Eight spin-polarized electrons on Haldane's sphere at 2l = 22 with softened Coulomb repulsion in the n = 1 level

N = 8 spin-polarized electrons share the 23 orbitals of one Landau level on a sphere, a finite shell with l = 11. That is the value 2l = (5/2) N + 2 of the conjugate Read–Rezayi ν = 2/5 state. With n_m the number of pairs of angular momentum 2l − m (m odd), and Haldane's pseudopotentials V_m as coefficients,
H = 0.3951 n₁ + 0.3195 n₃ + 0.2624 n₅ + 0.2292 n₇ + 0.2081 n₉ + 0.1939 n₁₁ + 0.184 n₁₃ + 0.1769 n₁₅ + 0.1721 n₁₇ + 0.1689 n₁₉ + 0.1673 n₂₁.
These are the rounded values for 1/√(r² + 1) (in units of e²/εℓ) in the n = 1 Landau level, with r the chord in magnetic lengths ℓ and radius √10. There is no neutralizing background. Bound the ground-state energy E.

Bounds are rounded outwards (lower ones down, upper ones up), and the certificate's constant down. Gaps come from the printed numbers, and the shares of the excess are rounded to sum to 100%.

The 11 numbers n_m ≥ 0 sum to 28. Spread evenly over the pair states they give 7.254, the mean energy of all 490,314 states. The occupations 11000000000111110000001 of the L_z orbitals give E ≤ 6.848. An unrestricted determinant (0.2 s) gives E ≤ 6.798. The best vector in 12,346 occupation states (0.5 s) gives E ≤ 6.718. Gaps to the best upper bound are given as shares of the 0.536 gained below that mean.

Minimizing ⟨H⟩ over mean n_m, under conditions that every state obeys, bounds E from below. The rank-k density multipole has the square G_k = 8 + 2 Σ R_k(m) n_m ≥ 0, where the 6j symbol in R_k(m) = 23(−1)^m{11 11 22−m; 11 11 k} makes it a polynomial in x = (22 − m)(23 − m)/264 − 1: R₁ = x, R₂ = (264 x² + x − 88)/175.
With G₁ alone, the minimum 6.277 has n₇ = 620/29 and n₉ = 192/29, where R₁ ≈ −0.091, −0.311 and G₁ = 0. Dually, with rounded multipliers, every V_m ≥ 0.2379 + 0.0960 R₁, and Σ R_k n_m ≥ −4, so E ≥ 28·0.2379 − 4·0.0960 ≥ 6.277.
With G₁ and G₂ alone, the minimum 6.590 has n₅ ≈ 16.99, n₇ ≈ 4.69 and n₂₁ ≈ 6.32, where R₂ ≈ −0.464, −0.491, 0.977 and G₁ = G₂ = 0. Dually, again with rounded multipliers, every V_m ≥ 0.2590 + 0.1288 R₁ + 0.0369 R₂, so E ≥ 28·0.2590 − 4·0.1657 ≥ 6.589.
With G₁, …, G₃ alone, the minimum 6.650 has n₁ ≈ 1.08, n₅ ≈ 16.02, n₇ ≈ 1.76 and n₁₅ ≈ 9.14, where R₃ ≈ −0.054, −0.241, 0.127, −0.034 and G₁ = G₂ = G₃ = 0.
With G₁, …, G₆ alone, the minimum 6.651 has n₁ ≈ 0.973, n₅ ≈ 17.17, n₁₃ ≈ 3.15, n₁₅ ≈ 6.19 and n₂₁ ≈ 0.511, where R₆ ≈ −0.443, −0.107, 0.038, −0.369, 0.841 and G₁ = G₂ = G₃ = G₆ = 0.
Each row gives the bound, and the multipole that its minimum violates most, both from unrounded n_m.
conditions | E ≥ | gap | worst multipole | time
G_k, k ≤ 1 | 6.277 | 82% | G₂ = −18 | <1 ms
G_k, k ≤ 2 | 6.590 | 24% | G₇ = −11 | <1 ms
G_k, k ≤ 3 | 6.650 | 13% | G₁₄ = −6.0 | <1 ms
G_k, k ≤ 4 | 6.650 | 13% | G₁₄ = −6.0 | <1 ms
G_k, k ≤ 5 | 6.650 | 13% | G₁₄ = −6.0 | 1 ms
G_k, k ≤ 6 | 6.651 | 13% | G₇ = −4.1 | 1 ms
G_k, k ≤ 8 | 6.652 | 12% | G₁₄ = −2.4 | 2 ms
G_k, k ≤ 10 | 6.652 | 12% | G₁₄ = −2.4 | 3 ms
G_k, k ≤ 12 | 6.652 | 12% | G₁₄ = −2.4 | 3 ms
G_k, k ≤ 16 | 6.652 | 12% | all ≥ 0 | 6 ms
Onsager's choice, subtracting the potential's own multipole expansion, gives 6.588 (gap 24%).

A rounded certificate for the full linear program subtracts
0.0725 G₁ + 0.0276 G₂ + 0.0059 G₃ + 0.0004 G₆ + 0.0002 G₇ + 0.0001 G₁₃ + 0.0001 G₁₄
from H, leaving the constant −0.85440 and pair energies ≥ 0.26804. So E ≥ 28·0.26804 − 0.85440 ≥ 6.650. The best trial state's excess of 0.068 over that sits, by unrounded values, in G₃ (31%), n₃ (29%), G₂ (29%) and G₆ (5%), with the other 6% in smaller terms. The unrounded certificate, which isn't printed, proves the stronger 6.652.

For cubic O, O†O + OO† has no three-body part, so it constrains the n_m too. Its positivity for O = a†a†a† (T1: 29 blocks up to 4×4, 30 ms) leaves the bound as it is. Adding O = a†a†a (T2: 33 blocks up to 11×11, 80 ms) gives 6.694 (gap 4.5%). In all, 6.694 ≤ E ≤ 6.718, with the lower bound from the run with T2, whose own certificate isn't printed.

The mean n_m for m ≤ 19 at each optimum, and the structure factor from all the unrounded n_m (uncertified):
m | x | spread evenly | linear program | + T1, T2 | best trial
1 | 0.75 | 4.76 | 1.27 | 1.78 | 1.06
3 | 0.44 | 4.32 | 0 | 1.74 | 4.60
5 | 0.16 | 3.87 | 14.87 | 8.65 | 5.95
7 | −0.09 | 3.43 | 2.16 | 4.98 | 4.56
9 | −0.31 | 2.99 | 1.28 | 3.04 | 3.22
11 | −0.50 | 2.55 | 0.01 | 1.73 | 2.28
13 | −0.66 | 2.10 | 2.18 | 1.01 | 1.72
15 | −0.79 | 1.66 | 3.34 | 1.22 | 1.51
17 | −0.89 | 1.22 | 1.53 | 1.61 | 1.42
19 | −0.95 | 0.77 | 1.36 | 1.49 | 1.13
G_k/8 for k = 1, …, 12, linear program: 0, 0, 0, 1.90, 2.19, 0, 0, 0.76, 1.65, 1.88, 1.16, 0.
+ T1, T2: 0.00, 0.07, 0.35, 1.96, 0.96, 0.60, 0.52, 0.84, 1.21, 1.18, 0.90, 0.60.
Best trial: 0.00, 0.09, 0.44, 1.41, 1.11, 1.02, 0.91, 0.89, 0.87, 0.79, 0.70, 0.61.

Adding ⟨H⟩ ≤ 6.718 and extremizing each quantity proves that every ground state has ⟨n₁⟩ ≤ 3.06, 0.03 ≤ ⟨n₃⟩ ≤ 7.58, 5.20 ≤ ⟨G₄⟩ ≤ 19.22 and G₁ ≤ 0.318. As L(L + 1) = 132 G₁, its angular momentum is L ≤ 5, out of a possible 60.